Choosing N-representability conditions beyond P, Q and G: 11 electrons in 8 orbitals of the radical [CH2]ON=S

The radical CH₂NOS (SMILES [CH2]ON=S). Bond lengths in Å: N–S 1.59; C–H5 1.08. We keep 11 electrons in 8 localized ROHF/6-31G orbitals of the doublet, and freeze the other 28. Filled in the mean field: 1 = sp(O), 2 = σ(C–H5), 3 = p(O), 4 = π(N–S), 5 = p(S). Half filled: 6 = p(C). Empty: 7 = π*(N–S), 8 = σ*(C–H5).

H = Σ h_pq E_pq + ½ Σ (pq|rs)(E_pq E_rs − δ_qr E_ps), where E_pq = a_p†a_q + b_p†b_q, and a and b annihilate up and down electrons. Our bounds are for this finite model, defined by these rounded integrals, with h_pq = h_qp, (pq|rs) = (qp|rs) = (rs|pq) and all others zero. Repulsion integrals under 10 were replaced by their mean field. All energies are in millihartree.
h11 = −4676, h22 = −3834, h33 = −4460, h44 = −3209, h55 = −3018, h66 = −3366, h77 = −3278, h88 = −2890, h12 = 54, h13 = −30, h14 = 22, h15 = 8, h16 = 4, h17 = −88, h18 = −91, h23 = 12, h24 = −5, h25 = −35, h26 = 1, h28 = −266, h34 = −94, h35 = 8, h36 = 124, h37 = 331, h38 = −20, h46 = 103, h47 = −220, h56 = 2, h58 = 11, h67 = −141, h68 = −1, h78 = −3
(11|11) = 910, (11|22) = 262, (11|33) = 666, (11|44) = 239, (11|55) = 190, (11|66) = 325, (11|77) = 344, (11|88) = 270, (22|22) = 702, (22|33) = 299, (22|44) = 200, (22|55) = 208, (22|66) = 454, (22|77) = 232, (22|88) = 646, (33|33) = 672, (33|44) = 261, (33|55) = 209, (33|66) = 359, (33|77) = 362, (33|88) = 299, (44|44) = 418, (44|55) = 367, (44|66) = 215, (44|77) = 402, (44|88) = 197, (55|55) = 472, (55|66) = 198, (55|77) = 317, (55|88) = 207, (66|66) = 479, (66|77) = 263, (66|88) = 434, (77|77) = 451, (77|88) = 229, (88|88) = 648
(13|13) = 72, (17|17) = 17, (26|26) = 43, (28|28) = 157, (34|34) = 10, (36|36) = 46, (37|37) = 62, (45|45) = 17, (46|46) = 16, (47|47) = 125, (67|67) = 50, (68|68) = 23
(11|13) = 16, (11|17) = 44, (11|18) = 64, (11|28) = 45, (11|36) = −83, (11|37) = −145, (11|38) = 10, (11|46) = −24, (11|47) = 71, (11|67) = 50, (22|18) = −26, (22|28) = 11, (22|36) = 63, (22|46) = −18, (22|58) = −20, (22|67) = 77, (33|13) = 14, (33|17) = 22, (33|18) = 34, (33|28) = 52, (33|36) = −69, (33|37) = −133, (33|46) = −27, (33|47) = 72, (33|67) = 50, (44|34) = 13, (44|36) = −31, (44|37) = 35, (44|47) = 22, (44|58) = 12, (44|67) = −64, (55|28) = −10, (55|36) = −16, (55|37) = 26, (55|46) = 30, (55|47) = −60, (55|58) = 18, (55|67) = −46, (66|28) = 94, (66|36) = 59, (66|37) = −15, (66|46) = −26, (66|47) = 20, (66|58) = −12, (66|67) = 81, (77|18) = 11, (77|28) = 19, (77|34) = 25, (77|36) = −42, (77|37) = 13, (77|46) = −22, (77|47) = 90, (77|67) = −49, (88|18) = −25, (88|28) = −20, (88|36) = 58, (88|46) = −17, (88|58) = −21, (88|67) = 73
(12|28) = −12, (13|16) = −20, (13|17) = −28, (17|37) = −12, (18|36) = −13, (18|37) = −13, (23|26) = 12, (26|27) = 12, (26|68) = 27, (28|36) = 21, (28|46) = −10, (28|67) = 30, (34|46) = −10, (34|47) = 32, (34|67) = −10, (36|37) = 25, (36|47) = −19, (36|67) = 23, (37|67) = −28, (45|57) = −11, (46|47) = −42, (47|67) = −12

How cheaply can we bound the energy E of the lowest doublet to within 3? The variational 2-RDM (two-electron reduced density matrix) lower bound, or bootstrap, is a semidefinite program. Its unknowns are the one- and two-body moments (expectation values), and it minimizes ⟨H⟩ under conditions that the true state meets. The moments that it finds, the minimizer, need not be those of any state. They can be taken real, and averaged over spin rotations. For an open shell, averaging over rotations makes the program smaller but the bound weaker. We start with the sum rules ⟨N⟩ = 11, ⟨E_pq N⟩ = 11⟨E_pq⟩ and ⟨S²⟩ = ¾, and with ⟨O†O⟩ ≥ 0 for every O that removes two electrons (the P condition), adds two (Q) or moves one (G). At each step we try further conditions, going on to larger ones, up to a limit, if none gains much. We shortlist them by their results, and from that list keep the cheapest that meets the target, or else the cheapest that gains at least half as much as the best.

For orbital 1, say, α1 = a1†a1, β1 = b1†b1, α1′ = 1 − α1, n1 = E11, m1 = 2 − n1, S1 is its spin, and z1, s1 and d1 project on zero, single and double occupation. A configuration lists the number of electrons in each orbital. The upper bound comes from a truncated configuration-interaction (CI) trial state, here CISD (up to two electrons moved from 22222100), at −24237.78. Its main configurations, with their weights rounded down, are 22222100 92.7%, 22202120 4.2%, 22202210 0.74%, 20222102 0.64%, 22212110 0.30%, 22122110 0.27%. We build several such states with the help of full CI, which is affordable here, and pick one with a small error. Full CI also guides the search, by showing how much is left to gain. Numbers are computed in floating point unless they are called proved. Proved bounds are rounded outwards. Unproved energies and gains can be off by 1 in their last digit, as we round them so that they add up. Working uses the printed numbers, an expectation value given without working uses the unrounded moments, and a 0 may be a small number rounded.

Step 1. P, Q and G give −24248.97, which leaves a gap of 11.19. We show a few of the moments, rounded, in units of 10⁻⁴. We mostly pick ones that differ a lot from the trial state's, or that a test below depends on.
moment | meaning | trial state | minimizer
n7 | electrons in π*(N–S) | 1086 | 1407
s6 | p(C) singly occupied | 9876 | 9709
z4 | π(N–S) empty | 502 | 569
S2·S4 | spin correlation of σ(C–H5) and π(N–S) | 0 | 2
S4·S6 | spin correlation of π(N–S) and p(C) | 4 | 149
E76 | an electron from p(C) to π*(N–S) | −262 | −789
E82 | an electron from σ(C–H5) to σ*(C–H5) | −52 | −65
Against the trial state, the minimizer changes the terms of H that move no electrons by +21.6. Among the others, it saves most on moving an electron from p(C) to π*(N–S) (−4.0), then an electron from σ(C–H5) to σ*(C–H5) (−4.0), then a pair from σ(C–H5) to σ*(C–H5) (−3.9).

To find the numbered tests, we scan thousands of simple inequalities at the minimizer, and pick a few that it breaks, favouring short ones with a large estimated gain. For contrast, we sometimes add one that it meets.

(1) X = β4′ + β6 − α4′ takes integer values, so X(X − 1) ≥ 0.
⟨½X(X − 1)⟩ = ⟨α4′ − α4′β4′ − α4′β6 + β4′β6⟩ = 606 − 569 − 406 + 307 = −62, which is impossible. The trial state gives 22.4. Mixing in 62/84.4 ≈ 73% of the trial state would repair it, so alone it can close at most that much of the gap.

(2) While π(N–S) holds one electron, the other orbitals have spin 0 or 1, to make ½ in all. Then S4·S = ½(S² + S4² − (S − S4)²) is ¾ or −¼. So S4·S ≤ ¾ s4.
⟨S4·S⟩ = ⟨¾ s4 + S1·S4 + S2·S4 + S3·S4 + S4·S5 + S4·S6 + S4·S7 + S4·S8⟩ = ¾(72) + (−1) + 2 + (−3) + 1 + 149 + (−27) + (−3) = 172
⟨¾ s4 − S4·S⟩ = ¾(72) − 172 = −118, which is impossible. The trial state gives 24.7. So alone it can close at most 118/142.7 ≈ 83% of the gap.

Erdahl's T1 condition is ⟨O†O + OO†⟩ ≥ 0 for any sum O of products of three annihilators. The three-body terms cancel. T2 is like T1, but for products of a creator followed by two annihilators. T2′ extends T2 by letting each of its two squares add its own single annihilators, on any of the same orbitals, to O. Braces limit O to some orbitals. Three sets in braces give the orbitals for each of O's three factors. Doublet or quartet limits O to that spin. We can ask that a few orbitals have a positive reduced density matrix, with only the electron numbers and spins that the other orbitals can complete. Its higher moments are new unknowns, shared with any other condition on those orbitals.
A condition's cost is its number of Lagrange multipliers: one for an equation or inequality, and r(r + 1)/2 for each spin block with r rows, which makes 6304 for P, Q and G. Its least eigenvalue is that of its matrix at the current minimizer, in the moments' units, with a row for each distinct product of operators. Its gain is the rise in the bound when we add it and solve again. A density matrix has a row for each allowed state. Higher moments are chosen to make the least eigenvalue as large as possible, even where kept conditions share them.
To search for good orbitals for a type of condition, we estimate the gains of many choices, solve with up to three of the most promising, and list the best. Other candidates may just take the orbitals of a numbered test. In all we solve with 13 conditions, and list 9.
condition | cost | least eigenvalue | gain
(1) alone | 1 | – | 0.22
(2) alone | 1 | – | 0.28
(2) for every choice of orbitals | 8 | – | 0.29
(1) for every choice of orbitals | 56 | – | 0.22
density matrix of {2,6,8} | 104 | −4.3 | 2.44
T1 on {3,7}{4,6,7}{4,6,7} | 130 | −177 | 2.16
quartet T2 on {3,4,6,7} | 300 | −96 | 1.75
T2′ on {2,6,8} | 606 | −60 | 2.26
quartet T1 on {1,2,3,4,6,7,8} | 630 | −14 | 0.26
We keep the density matrix of {2,6,8}, and the gap falls to 8.75.

Step 2.
moment | meaning | trial state | minimizer
s6 | p(C) singly occupied | 9876 | 9693
m4n7 | holes in π(N–S) times electrons in π*(N–S) | 1911 | 2239
S4·S6 | spin correlation of π(N–S) and p(C) | 4 | 144
E76 | an electron from p(C) to π*(N–S) | −262 | −773
E76n7 | an electron from p(C) to π*(N–S), times electrons in π*(N–S) | −167 | 87

(3) This tests the amplitude for moving an electron from p(C) to π*(N–S) with the T1 operators u = a4b6a7, v = a4a7b7 and w = b3a4a6, writing (u,v) for ⟨u†v + vu†⟩.
(u,u) = ⟨α4β6α7 + α4′β6′α7′⟩ = ⟨α4′ − α4′β6 − α4′α7 + β6α7⟩ = 603 − 395 − 569 + 372 = 11
(v,v) = ⟨α4α7β7 + α4′α7′β7′⟩ = ⟨α4′ − α4′α7 − α4′β7 + α7β7⟩ = 603 − 569 − 551 + 629 = 112
(w,w) = ⟨β3α4α6 + β3′α4′α6′⟩ = ⟨α6 + β3′α4′ − β3′α6 − α4′α6⟩ = 5075 + 27 − 68 − 299 = 4735
(u,v) = ⟨b7†b6α4′ − b7†b6α7⟩ = −60 − 43 = −103
(u,w) = ⟨−a7†b6†b3a6⟩ = 344
(v,w) = ⟨a7†b7†b3a6⟩ = 219
For O = 8u + 5v − w, (O,O) = 64(11) + 25(112) + 4735 + 80(−103) − 16(344) − 10(219) = −7695, which is impossible. The trial state gives 3061.

(4) X = α6 + α7 − α3′ − β4′ takes integer values, so X(X − 1) ≥ 0.
⟨½X(X − 1)⟩ = ⟨α3′ + β4′ + α3′β4′ − α3′α6 − α3′α7 − β4′α6 − β4′α7 + α6α7⟩ = 123 + 603 + 27 − 109 − 102 − 395 − 551 + 335 = −69, which is impossible. The trial state gives 17.5. So alone it can close at most 69/86.5 ≈ 80% of the gap.

We solve with 12 conditions, and list 9.
condition | cost | least eigenvalue | gain
(4) alone | 1 | – | 0.25
(3) with any coefficients | 6 | −88 | 1.01
T1 on {4}{3,7}{6,7} | 34 | −160 | 1.47
density matrix of {3,6,7} | 104 | −17 | 2.83
T2 on {3,7}†{4,6,7}{4,6,7} | 192 | −204 | 1.19
T1 on {3,4,6,7} | 220 | −181 | 2.48
quartet T2 on {3,4,6,7} | 300 | −97 | 1.74
density matrices of {2,6,7}, {3,6,7} and {4,6,7} | 312 | −20 | 3.71
T2′ on {2,6,8} | 606 | 0.19 | 0.00
The last addition has cut the gain of T2′ on {2,6,8} from 2.26 to 0.00. We keep the density matrix of {3,6,7}, and the gap falls to 5.92.

Step 3.
moment | meaning | trial state | minimizer
d8 | σ*(C–H5) doubly occupied | 65 | 76
S4·S6 | spin correlation of π(N–S) and p(C) | 4 | 82
S6·S7 | spin correlation of p(C) and π*(N–S) | −21 | −94
S7·S8 | spin correlation of π*(N–S) and σ*(C–H5) | 0 | 28
E76 | an electron from p(C) to π*(N–S) | −262 | −472

(5) The spin of π*(N–S) can couple to σ*(C–H5) only while that holds one electron, and S7·S8 is −¾ in a singlet and ¼ in a triplet. So S7·S8 ≤ ¼ s8.
⟨¼ s8 − S7·S8⟩ = ¼(43) − 28 = −17.25, which is impossible. The trial state gives 7.8.

We solve with 8 conditions, and list 7.
condition | cost | least eigenvalue | gain
T2 on {6,7}†{2}{8} | 13 | −61 | 0.73
density matrix of {7,8} | 15 | −8.9 | 0.02
T1 on {2}{8}{4,6,7} | 27 | −43 | 0.37
(5) for every choice of orbitals | 56 | – | 0.10
density matrix of {4,6,7} | 104 | −13 | 0.77
density matrices of {2,7,8}, {3,4,6} and {4,6,7} | 312 | −13 | 1.47
quartet T2 on {4,6,7}†{4,6,8}{2,6,7,8} | 378 | −41 | 0.35
We keep the density matrix of {4,6,7}, and the gap falls to 5.15.

Step 4.
moment | meaning | trial state | minimizer
n7 | electrons in π*(N–S) | 1086 | 1290
m2n8 | holes in σ(C–H5) times electrons in σ*(C–H5) | 287 | 345
n7n8 | electrons in π*(N–S) times electrons in σ*(C–H5) | 10 | 217
E76 | an electron from p(C) to π*(N–S) | −262 | −421
E72E26 | electrons from σ(C–H5) to π*(N–S) and from p(C) to σ(C–H5) | −10 | −101
Against the trial state, the minimizer changes the terms of H that move no electrons by +13.1. Among the others, it saves most on moving an electron from p(C) to π*(N–S) (−2.8), then a pair from σ(C–H5) to σ*(C–H5) (−2.7), then a pair from π(N–S) to π*(N–S) (−1.7).

(6) This tests the amplitude for moving an electron from p(C) to π*(N–S) with the T2 operators u = b6†b2a8 and v = a7†a2a8.
(u,u) = ⟨β2β6′α8 + β2′β6α8′⟩ = ⟨α8 + β2′β6 − β2′α8 − β6α8⟩ = 98 + 61 − 83 − 57 = 19
(v,v) = ⟨α2α7′α8 + α2′α7α8′⟩ = ⟨α8 + α2′α7 − α2′α8 − α7α8⟩ = 98 + 38 − 90 − 65 = −19, which is already impossible
(u,v) = ⟨a7†b2†b6a2⟩ = −34
For O = u + v, (O,O) = 19 + (−19) + 2(−34) = −68, which is impossible. The trial state gives 9.2.

(7) The spin of σ*(C–H5) can't pair fully with sp(O), p(S) and p(C) at once. They have spin j ≤ 3/2, and its product with a spin ½ is at least −(j + 1)/2. So S8·(S1 + S5 + S6) ≥ −(5/4) s8.
⟨(5/4) s8 + S1·S8 + S5·S8 + S6·S8⟩ = (5/4)(44) + (−13) + (−21) + (−13) = 8, so it holds. The trial state gives 28.1.

(8) X = α2′ + β2′ + α7 − α8 − β8 takes integer values, so X(X − 1) ≥ 0.
⟨½X(X − 1)⟩ = ⟨α8 + β8 + α2′β2′ + α2′α7 + β2′α7 − α2′α8 − β2′α8 − α2′β8 − β2′β8 − α7α8 − α7β8 + α8β8⟩ = 98 + 98 + 82 + 38 + 27 − 90 − 83 − 83 − 90 − 65 − 43 + 76 = −35, which is impossible. The trial state gives 3.6.

We solve with 27 conditions, and list 12. From a long list like this one we also drop some at random, but never the best of all.
condition | cost | least eigenvalue | gain
(6) alone | 1 | – | 0.18
(8) alone | 1 | – | 0.31
(6) with any coefficients | 3 | −38 | 0.23
quartet T1 on {2,5,6,7,8} | 55 | −10 | 0.07
density matrix of {2,7,8} | 104 | −2.9 | 0.54
(8) for every choice of orbitals | 168 | – | 0.31
density matrices of {2,7,8}, {3,4,6} and {4,6,7} | 312 | −2.9 | 0.70
density matrices of {2,6,7}, {2,7,8} and {5,7,8} | 312 | −3.4 | 0.66
density matrices of {1,7,8}, {2,6,7}, {2,7,8} and {5,7,8} | 416 | −3.4 | 0.66
T2 on {2,3,6,7}†{2}{1,2,7,8} | 484 | −55 | 0.55
quartet T2 on {2,3,5,7,8}†{2,6,7,8}{3,6,7,8} | 1275 | −34 | 0.41
density matrices of {2,3,6,7} and {2,6,7,8} | 1694 | −1.5 | 1.22
We keep the density matrices of {2,7,8}, {3,4,6} and {4,6,7}, and the gap falls to 4.45.

Step 5.
moment | meaning | trial state | minimizer
m5 | holes in p(S) | 1 | 51
n7 | electrons in π*(N–S) | 1086 | 1248
m2n8 | holes in σ(C–H5) times electrons in σ*(C–H5) | 287 | 347
E82² | a pair from σ(C–H5) to σ*(C–H5) | −1546 | −1712
E72E26 | electrons from σ(C–H5) to π*(N–S) and from p(C) to σ(C–H5) | −10 | −86

(9) This tests the amplitude for moving an electron from p(C) to π*(N–S) with the T1 operators u = a2b6a8, v = a2b7a8, w = b2a6a8 and x = b2a7a8.
(u,u) = ⟨α2β6α8 + α2′β6′α8′⟩ = ⟨α2′ − α2′β6 − α2′α8 + β6α8⟩ = 100 − 52 − 90 + 58 = 16
(v,v) = ⟨α2β7α8 + α2′β7′α8′⟩ = ⟨α2′ − α2′β7 − α2′α8 + β7α8⟩ = 100 − 21 − 90 + 26 = 15
(w,w) = ⟨β2α6α8 + β2′α6′α8′⟩ = ⟨β2′ − β2′α6 − β2′α8 + α6α8⟩ = 100 − 52 − 83 + 49 = 14
(x,x) = ⟨β2α7α8 + β2′α7′α8′⟩ = ⟨β2′ − β2′α7 − β2′α8 + α7α8⟩ = 100 − 21 − 83 + 28 = 24
(u,v) = ⟨−b7†b6α2′ + b7†b6α8⟩ = −17 + (−3) = −20
(u,w) = ⟨−a2†b6†b2a6⟩ = −6
(u,x) = ⟨−a7†b2†b6a2⟩ = 30
(v,w) = ⟨−a2†b7†b2a6⟩ = 30
(v,x) = ⟨−a2†b7†b2a7⟩ = −7
(w,x) = ⟨−a7†a6β2′ + a7†a6α8⟩ = −17 + (−9) = −26
For O = u + v − w − x, (O,O) = 16 + 15 + 14 + 24 + 2(−20) − 2(−6) − 2(30) − 2(30) − 2(−7) + 2(−26) = −117, which is impossible. The trial state gives 25.8.

(10) This tests the amplitude for moving an electron from p(C) to π*(N–S) with the T2 operators u = b6†b2a8, v = a7†a2a8 and w = a3†a2a8.
(u,u) = ⟨β2β6′α8 + β2′β6α8′⟩ = ⟨α8 + β2′β6 − β2′α8 − β6α8⟩ = 100 + 58 − 83 − 58 = 17
(v,v) = ⟨α2α7′α8 + α2′α7α8′⟩ = ⟨α8 + α2′α7 − α2′α8 − α7α8⟩ = 100 + 29 − 90 − 28 = 11
(w,w) = ⟨α2α3′α8 + α2′α3α8′⟩ = ⟨α2′ − α2′α3′ − α2′α8 + α3′α8⟩ = 100 − 11 − 90 + 14 = 13
(u,v) = ⟨a7†b2†b6a2⟩ = −30
(u,w) = ⟨a2†b6†b2a3⟩ = −13
(v,w) = ⟨a7†a3α2′ − a7†a3α8⟩ = 2 − 0 = 2
For O = 2u + 2v + w, (O,O) = 4(17) + 4(11) + 13 + 8(−30) + 4(−13) + 4(2) = −159, which is impossible. The trial state gives 52. So alone it can close at most 159/211 ≈ 75% of the gap.

We solve with 19 conditions, and list 12.
condition | cost | least eigenvalue | gain
(10) alone | 1 | – | 0.11
(9) with any coefficients | 10 | −30 | 0.09
T1 on {2}{8}{6,7} | 13 | −30 | 0.10
T2 on {3,6,7}†{2}{8} | 27 | −19 | 0.16
quartet T1 | 1596 | −8.6 | 0.03
density matrices of {2,3,6,7} and {3,4,6,7} | 1694 | −1.2 | 0.73
density matrices of {2,3,6,7} and {2,6,7,8} | 1694 | −1.2 | 0.62
T2′ on {3,4,6,7} | 2928 | −18 | 0.19
T1 on {1,2,3,4,6,7,8} | 6958 | −41 | 0.52
quartet T2 on {1,2,3,5,6,8}†{1,3,4,5,6,7,8}{2,3,4,5,6,7,8} | 14196 | −31 | 0.40
all of T1 | 15792 | −42 | 0.68
T2′ on {2,3,4,6,8}†{3,6,7}{2,3,4,5,6,7,8} | 18960 | −59 | 0.63
We keep the density matrices of {2,3,6,7} and {3,4,6,7}, and the gap falls to 3.72.

In one more step we solve with 6 conditions, but the one that we would keep narrows the gap by only 5%. We stop without it.

These five additions cost 2318, and fall short of the target. Leaving out each addition in turn would lose 2.46, 0.00, 0.00, 0.39 and 0.73. For comparison, P, Q and G would leave 5.68 with all of T1 at a cost of 15792, or 2.11 with all of T2′ at a cost of 164856.

For the member of the multiplet with Sz = S, which S₊ annihilates, instead of the average over rotations, P, Q and G alone would cost 18200 and leave an energy gap of 4.84.

For the conditions that we kept, the Lagrange multipliers write H as a constant plus terms with nonnegative expectation values (a sum-of-squares certificate, too long to print). Rounding them and the trial state, checking in exact arithmetic and rounding the result outwards proves −24241.50 ≤ E ≤ −24237.77.
Evaluating the certificate in the trial state shows where the remaining gap is, rounded so as to add up: 0.01 in P, 1.16 in Q, 1.66 in G, 0.20 in the density matrix of {2,6,8}, 0.13 in the density matrices of {2,7,8}, {3,4,6} and {4,6,7} and 0.56 in the density matrices of {2,3,6,7} and {3,4,6,7}. The other conditions have under 0.01 each. Full CI gives −24239.43, so 1.65 of the gap is the trial state's own error.